Ising model on the double hcp lattice, with J₁, J₁′, J₁″, J₄″ and h

The infinite double hcp lattice has sites (0,0,0), (0,0,2) of type A and (0,1,−1), (1,0,1) of type B, repeated with periods (1,1,0), (−1,2,0) and (0,0,4), with metric R² = x² + xy + y² + 2z². Each site has a spin σ = ±1, and H = Σ J σᵢσⱼ − Σ h σᵢ, counting each pair once, with couplings labelled by symmetry class.

class | R² | example | pairs per site
1 | 3 | (0,0,0) to (1,0,1), A–B | 3
1′ | 3 | (0,0,0) to (1,1,0), A–A | 3/2
1″ | 3 | (1,0,1) to (0,2,1), B–B | 3/2
4″ | 9 | (0,1,−1) to (1,0,1), B–B, Δz = ±2 | 3/2

Bound the ground-state energy per site, E₀, for (J₁, J₁′, J₁″, J₄″, h) = (3, 1, 3, −1, 6), (10, 4, 6, −3, 58), (3, 1, 3, −1, 1) and (3, −3, 2, 1, 4).

With spatial averages M = ⟨σ⟩ and C = ⟨σᵢσⱼ⟩, the energy per site is E = 3J₁C₁ + (3/2)J₁′C₁′ + (3/2)J₁″C₁″ + (3/2)J₄″C₄″ − (1/2)hM_A − (1/2)hM_B. An inequality that holds in every state of a small cluster can be averaged over all the cluster's symmetry images. That makes it a linear constraint on these moments in any configuration, periodic or not. Below, a, b, c, … are the values on a cluster's sites, in order, and brackets give the classes of their pairs. Each step adds a constraint that the last optimum violates, and minimizes E again. The steps were picked from a wider search, with the final certificate known.

For (3, 1, 3, −1, 6), E = −3M_A − 3M_B + 9C₁ + (3/2)C₁′ + (9/2)C₁″ − (3/2)C₄″. Term by term, E ≥ −45/2 at the moments (M_A, M_B, C₁, C₁′, C₁″, C₄″) = (1, 1, −1, −1, −1, 1).
On the pair a (0,0,0), b (1,0,1) [types AB; in class 1], L₁ = ⟨(1−a)(1−b)⟩ = 1 − M_A − M_B + C₁ ≥ 0. It was −2 at the last optimum; now linear programming gives E ≥ −33/2 at (1, −1, −1, −1, −1, 1).
On (0,0,0), (1,1,0) [types AA; in class 1′], L₂ = ⟨(1−a)(1−b)⟩ = 1 − 2M_A + C₁′ ≥ 0. It was −2, but (0, 0, −1, −1, −1, 1) still reaches −33/2.
On the equilateral triangle a (0,0,0), b (0,−1,1), c (1,0,1) [types ABB; ab, ac in class 1; bc in 1″], ⟨(a+b+c)²⟩ = 3 + 4C₁ + 2C₁″ ≥ 1, as the sum is odd, so L₃ = 1 + 2C₁ + C₁″ ≥ 0. It was −2; now E ≥ −21/2 at (0, 1, 0, −1, −1, 1).
On (0,1,−1), (1,0,1), (0,2,1) [types BBB; bc in 1″; ab, ac in 4″], (b+c−a)² ≥ 1 gives L₄ = 1 + C₁″ − 2C₄″ ≥ 0. It was −2; now E ≥ −9 at (0, 1, 0, −1, −1, 0).
On (1,0,1), (2,1,1), (0,2,1) [types BBB; all pairs in class 1″], (a+b+c)² ≥ 1 gives L₅ = 1 + 3C₁″ ≥ 0. It was −2; now E ≥ −17/2 at (0, 2/3, −1/3, −1, −1/3, 1/3).
On (0,0,0), (1,1,0), (1,0,1) [types AAB; ac, bc in 1; ab in 1′], (a+b+c)² ≥ 1 gives L₆ = 1 + 2C₁ + C₁′ ≥ 0. It was −2/3; now E ≥ −15/2 at (1/3, 1/3, −1/3, −1/3, −1/3, 1/3).
On the rhombus a (0,1,−1), b (0,0,0), c (1,1,0), d (1,0,1) [types BAAB; ab, ac, bd, cd in 1; bc in 1′; ad in 4″], ⟨(a+b+c+d−1)²⟩ = 5 − 4M_A − 4M_B + 8C₁ + 2C₁′ + 2C₄″ ≥ 1, so L₇ = 2 − 2M_A − 2M_B + 4C₁ + C₁′ + C₄″ ≥ 0. It was −2/3; now E ≥ −13/2 at (2/3, 0, −1/3, 1/3, −1/3, 1/3).
On the regular tetrahedron a (0,0,0), b (0,−1,1), c (1,0,1), d (−1,1,1) [types ABBB; ab, ac, ad in 1; bc, bd, cd in 1″], ⟨(a+b+c+d−1)²⟩ = 5 − 2M_A − 6M_B + 6C₁ + 6C₁″ ≥ 1, so L₈ = 2 − M_A − 3M_B + 3C₁ + 3C₁″ ≥ 0. It was −2/3; now E ≥ −165/26 at (5/13, −1/13, −5/13, −3/13, −3/13, 5/13).
On the regular tetrahedron a (2,−1,0), b (0,0,0), c (1,1,0), d (1,0,1) [types AAAB; ad, bd, cd in 1; ab, ac, bc in 1′], ⟨(a+b+c+d−1)²⟩ = 5 − 6M_A − 2M_B + 6C₁ + 6C₁′ ≥ 1, so L₉ = 2 − 3M_A − M_B + 3C₁ + 3C₁′ ≥ 0. It was −12/13; now E ≥ −87/14 at (5/7, −1/7, −3/7, 3/7, −1/7, 3/7).
The certificate is E + 87/14 = (6/7)L₁ + (33/14)L₃ + (6/7)L₄ + (3/14)L₇ + (3/7)L₈ + (3/7)L₉, in which no term is negative. From above, a search of periodic cells suggests σ = −1 only where 4x − y ≡ 0, 2, 7, 8, 10, 11, 13, 14, 19 mod 21 (28-site cell). Per cell 60 of 84, 12 of 42, 24 of 42 and 12 of 42 pairs are antiparallel, which matches the optimum, so E₀ = −87/14.
Relative to the ordering energy (a uniformly random configuration’s energy minus this one’s), 87/14, the gap went 262%, 166%, 166%, 69%, 45%, 37%, 21%, 4.6%, 2.1%, 0, and dropping one constraint reopens it to 37% (L₃), 14% (L₄), 1.4% (L₇), 4.6% (L₈) or 2.1% (L₉). Dropping just L₁ costs nothing. For general couplings the multipliers are (12J₁″ + 6J₄″ + 9h − 12J₁ − 36J₁′)/14 on L₁, (18J₁ − 30J₁′ + 24J₁″ + 12J₄″ − 3h)/28 on L₃, (18J₁ + 12J₁′ − 18J₁″ − 30J₄″ − 3h)/28 on L₄, (18J₁ + 12J₁′ − 18J₁″ − 9J₄″ − 3h)/14 on L₇, (3J₁′ + 6J₁″ + 3J₄″ + h − 6J₁)/14 on L₈ and (3J₁′ + 6J₁″ + 3J₄″ + h − 6J₁)/14 on L₉. Varying h alone, the proof holds for 14/3 ≤ h ≤ 7.

For (10, 4, 6, −3, 58), E = −29M_A − 29M_B + 30C₁ + 6C₁′ + 9C₁″ − (9/2)C₄″. With L₁ to L₉, E ≥ −193/6 at (1/3, 1, 1/3, −1/3, 1/9, 5/9).
On the tetrahedron a (0,1,−1), b (1,0,1), c (−1,1,1), d (0,2,1) [types BBBB; bc, bd, cd in 1″; ab, ac, ad in 4″], ⟨(b+c+d−a−1)²⟩ = 5 − 4M_B + 6C₁″ − 6C₄″ ≥ 1, so L₁₀ = 2 − 2M_B + 3C₁″ − 3C₄″ ≥ 0. It was −4/3; now E ≥ −307/10 at (3/5, 1/5, −1/5, 1/5, −1/15, 7/15).
The certificate is E + 307/10 = (201/10)L₁ + (6/5)L₂ + (3/5)L₄ + (17/10)L₈ + (8/5)L₉ + (11/10)L₁₀. Take σ = −1 only where 2x + 2y + 5z ≡ 0, 1, 9 mod 10 (20-site cell). Per cell 36 of 60, 12 of 30, 16 of 30 and 8 of 30 pairs are antiparallel, which matches the optimum, so E₀ = −307/10.
Relative to the ordering energy, 307/10, the gap went 4.8%, 0, and dropping one constraint reopens it to 55% (L₁), 2.6% (L₂), 0.74% (L₄), 4.8% (L₈), 2.6% (L₉) or 4.8% (L₁₀). The simpler choice of σ = −1 only where y + 2z ≡ 0 mod 4 (16-site cell) has moments (1/2, 1/2, 0, 0, 0, 1/3), so the certificate's nonzero term is L₄ = 1/3, and it lies (3/5)·(1/3) = 1/5 above the lower bound.

For (3, 1, 3, −1, 1), E = −(1/2)M_A − (1/2)M_B + 9C₁ + (3/2)C₁′ + (9/2)C₁″ − (3/2)C₄″. With L₁ to L₁₀, E ≥ −11/2 at (0, 0, −1/3, −1/3, −1/3, 1/3).
The certificate is E + 11/2 = 3L₃ + (3/4)L₄ + (1/8)L₅ + (9/8)L₆ + (1/8)L₈ + (1/8)L₉. Take σ = −1 only where y + 2z ≡ 0, 1 mod 4 (16-site cell). Per cell 32 of 48, 16 of 24, 16 of 24 and 8 of 24 pairs are antiparallel, which matches the optimum, so E₀ = −11/2.
Relative to the ordering energy, 11/2, dropping one constraint reopens the gap to 70% (L₃), 12% (L₄), 3.0% (L₅), 18% (L₆) or 2.0% (L₉). Dropping just L₈ costs nothing. As C₁′ = −1/3 − L₃ + (1/3)L₅ + L₆, any configuration within ε of E₀ has −1/3 − (1/3)ε ≤ C₁′ ≤ −1/3 + (8/3)ε.

For (3, −3, 2, 1, 4), E = −2M_A − 2M_B + 9C₁ − (9/2)C₁′ + 3C₁″ + (3/2)C₄″. With L₁ to L₁₀, E ≥ −32/3 at (1, −2/3, −1/3, 1, −1/3, −1).
On (0,1,−1), (0,0,0), (1,0,1) [types BAB; ab, bc in 1; ac in 4″], (a+b+c)² ≥ 1 gives L₁₁ = 1 + 2C₁ + C₄″ ≥ 0. It was −2/3; now E ≥ −31/3 at (1, −1/3, −1/3, 1, −1/3, −1/3).
On the sites of L₁₀, ⟨(a+b+c+d+1)²⟩ = 5 + 8M_B + 6C₁″ + 6C₄″ ≥ 1, so L₁₂ = 2 + 4M_B + 3C₁″ + 3C₄″ ≥ 0. It was −4/3; now E ≥ −51/5 at (4/5, −1/5, −2/5, 1, −1/5, −1/5).
On a (0,1,−1), b (0,0,0), c (1,0,1), d (−1,1,1), e (0,2,1) [types BABBB], add these lines, whose means follow the arrows:
  −b → −M_A
  e → M_B
  ab + bc + bd → 3C₁
  cd + ce + de → 3C₁″
  ac + ad + ae → 3C₄″
Over 2⁵ states the least sum is −3, so L₁₃ = 3 − M_A + M_B + 3C₁ + 3C₁″ + 3C₄″ ≥ 0. It was −2/5; now E ≥ −71/7 at (5/7, −1/7, −3/7, 1, −1/7, −1/7).
On (0,0,0), (1,1,0), (0,2,1) [types AAB; bc in 1; ab in 1′; ac in a further class 2, with R² = 6], (b+c−a)² ≥ 1 gives 1 + C₁ − C₁′ − C₂ ≥ 0. On a (0,1,−1), b (0,0,0), c (1,0,1), d (−1,1,1), e (0,2,1) [types BABBB; ab, bc, bd in 1; cd, ce, de in 1″; be in 2; ac, ad, ae in 4″], ⟨(a+b+c+d+e)²⟩ = 5 + 6C₁ + 6C₁″ + 6C₄″ + 2C₂ ≥ 1, so 2 + 3C₁ + 3C₁″ + 3C₄″ + C₂ ≥ 0. Adding these two cancels C₂ and leaves L₁₄ = 3 + 4C₁ − C₁′ + 3C₁″ + 3C₄″ ≥ 0. It was −4/7; now E ≥ −10 at (1, −1/2, −1/2, 1, 0, 0).
The certificate is E + 10 = 2L₁ + (9/4)L₃ + (3/4)L₁₁ + (1/4)L₁₄ + (17/4)(1 − C₁′). Take σ = −1 only at (1,0,1), (2,1,1), (1,3,1), (0,1,3), (3,1,3), (1,2,3), with periods (2,2,0), (−2,4,0), (0,0,4) (16-site cell). Per cell 36 of 48, 0 of 24, 12 of 24 and 12 of 24 pairs are antiparallel, which matches the optimum, so E₀ = −10.
Relative to the ordering energy, 10, the gap went 6.7%, 3.3%, 2.0%, 1.4%, 0, and dropping one constraint reopens it to 0.67% (L₁), 13% (L₃) or 1.4% (L₁₄). Dropping just L₁₁ costs nothing. For general couplings the multipliers are h/2 on L₁, (18J₁ + 6J₁″ − 18J₄″ − 3h)/16 on L₃, (18J₁ − 18J₁″ + 6J₄″ − 3h)/16 on L₁₁, 0 on L₁₂, (6J₁″ + 6J₄″ + h − 6J₁)/16 on L₁₄ and (6J₁ − 24J₁′ − 6J₁″ − 6J₄″ − h)/16 on (1 − C₁′). Varying J₁′ alone, the proof holds for J₁′ ≤ −1/6.

The searches whose results were kept took 0.2 s, with candidate clusters and inequalities already listed.